Free energy of the spin-½ transverse-field Ising antiferromagnet on the pyrochlore lattice at T = 3

The infinite pyrochlore lattice has sites A, B, C and D in each cell (x,y,z). The bonds are A–B, A–B(−1,0,0), A–C, A–C(0,−1,0), A–D, A–D(0,0,−1), B–C, B–C(1,−1,0), B–D, B–D(1,0,−1), C–D, C–D(0,1,−1) and their translates, where a bare letter means cell 0. Each site has Pauli matrices X, Y, Z, and H is the sum of XᵢXⱼ over bonds and −Zᵢ over sites. Bound f = −T ln tr e^(−H/T) per site.

Bounds are rounded outwards (lower ones down, upper ones up). Gaps and their scale Δ come from the printed numbers, and Δ is rounded up.

Cover the lattice with copies of a tile of N sites. The product of their Gibbs states gives Nf ≤ −T ln tr e^(−H_tile/T) + ⟨cut bonds⟩ (Gibbs–Bogoliubov). For a lower bound, put bonds related by H's symmetries in one class, and divide each coupling in the tile by the share of its class that the tiles keep. H is then the mean of that tiling's symmetric images, and as f is concave in H, Nf is at least the scaled tile's free energy.

The tile 1 = A, 2 = B, 3 = C, 4 = D has these levels.
even number of ↓: 1 − √33, −2 (×2), 0 (×3), 2, 1 + √33
odd number of ↓: −1 − √5 (×3), 3 − √13, −1 + √5 (×3), 3 + √13
The trace is e^(1.58) + 3e^(1.08) + 2e^(2/3) + e^(0.20) + 3 + … ≈ 24.52, and the cut bonds average zero, so f ≤ −2.3996. Scaling 1–2, 1–3, 2–3, 1–4, 2–4, 3–4 by 2 makes the trace e^(2.02) + 3e^(1.61) + 2e^(4/3) + e^(0.11) + 3 + … ≈ 37.106, so f ≥ −2.7104.

These are the bounds from the most compact tiles found, with times that leave out that search.
N | bonds kept | f ≥ | f ≤ | time
4 | 6 of 12 | −2.7104 | −2.3996 | 0.01 s
8 | 13 of 24 | −2.7203 | −2.4187 | 0.03 s

Now order the sites by z, then y, then x, then letter. Give each a shield, a few earlier sites, and let h be its bonds to earlier sites plus its field. By strong subadditivity, f is at least the mean over sites of ⟨h⟩ − T[S(site and shield) − S(shield)]. Each term alone is at least −T ln λmax(R), where R is e^(−h/T) traced over the site.
A has the earlier neighbours B(−1,0,0), C(0,−1,0), D(0,0,−1), and R has eigenvalues 2.226 (×6), 3.218 (×2). Its shield then grows by D(0,1,−1).
B has the earlier neighbours A, C(1,−1,0), D(1,0,−1), and R has eigenvalues 2.226 (×6), 3.218 (×2). Its shield then grows by D(0,1,−1).
C has the earlier neighbours B, A, D(0,1,−1), and R has eigenvalues 2.226 (×6), 3.218 (×2). Its shield then grows by D(0,2,−1).
D has the earlier neighbours C, B, A, and R has eigenvalues 2.226 (×6), 3.218 (×2). Its shield then grows by D(−1,0,0).
So −(3/4) ln(3.218 × 3.218 × 3.218 × 3.218) gives f ≥ −3.51. The Markov entropy decomposition instead minimizes that mean over density matrices that agree wherever their images under H's symmetries overlap, with shields grown to k sites. Its gap to the best tiling's f ≤ −2.4187 is given relative to Δ = 0.483, the most that the best lower bound lets f lie below −T ln 2.
k | unknown averages | f ≥ | gap/Δ | time
3 | 41 | −2.5819 | 34% | 0.3 s
4 | 559 | −2.5624 | 30% | 4 s

These are some uncertified averages in the density matrices that attain those bounds, with a dash where none of them holds the sites.
average | k = 3 | k = 4
⟨XX⟩ on A, B | −0.182 | −0.177
⟨Z⟩ on A | 0.286 | 0.287
⟨XX⟩ on A, D(0,1,−1) | 0.377 | 0.095
⟨XX⟩ on B(−1,0,0), D(0,1,−1) | – | −0.124
⟨XX⟩ on C(0,−1,0), D(0,1,−1) | – | −0.179
⟨XX⟩ on D(0,0,−1), D(0,1,−1) | – | 0.041
⟨XX⟩ on B, D(0,2,−1) | – | 0.398
⟨XX⟩ on A, D(0,2,−1) | – | 0.398

With translations as the only lattice symmetry, k = 3 gives −2.5963. For comparison, the high-temperature series −T ln 2 − 2T⁻¹ + 2T⁻² − (1/6)T⁻³ is no bound. It is set beside the bounds on f here.
T | k = 3 ≥ | tiles ≤ | series
12 | −8.488 | −8.420 | −8.471
6 | −4.464 | −4.350 | −4.437
3 | −2.582 | −2.418 | −2.530
3/2 | −1.788 | −1.586 | −1.534
3/4 | −1.512 | −1.297 | −0.026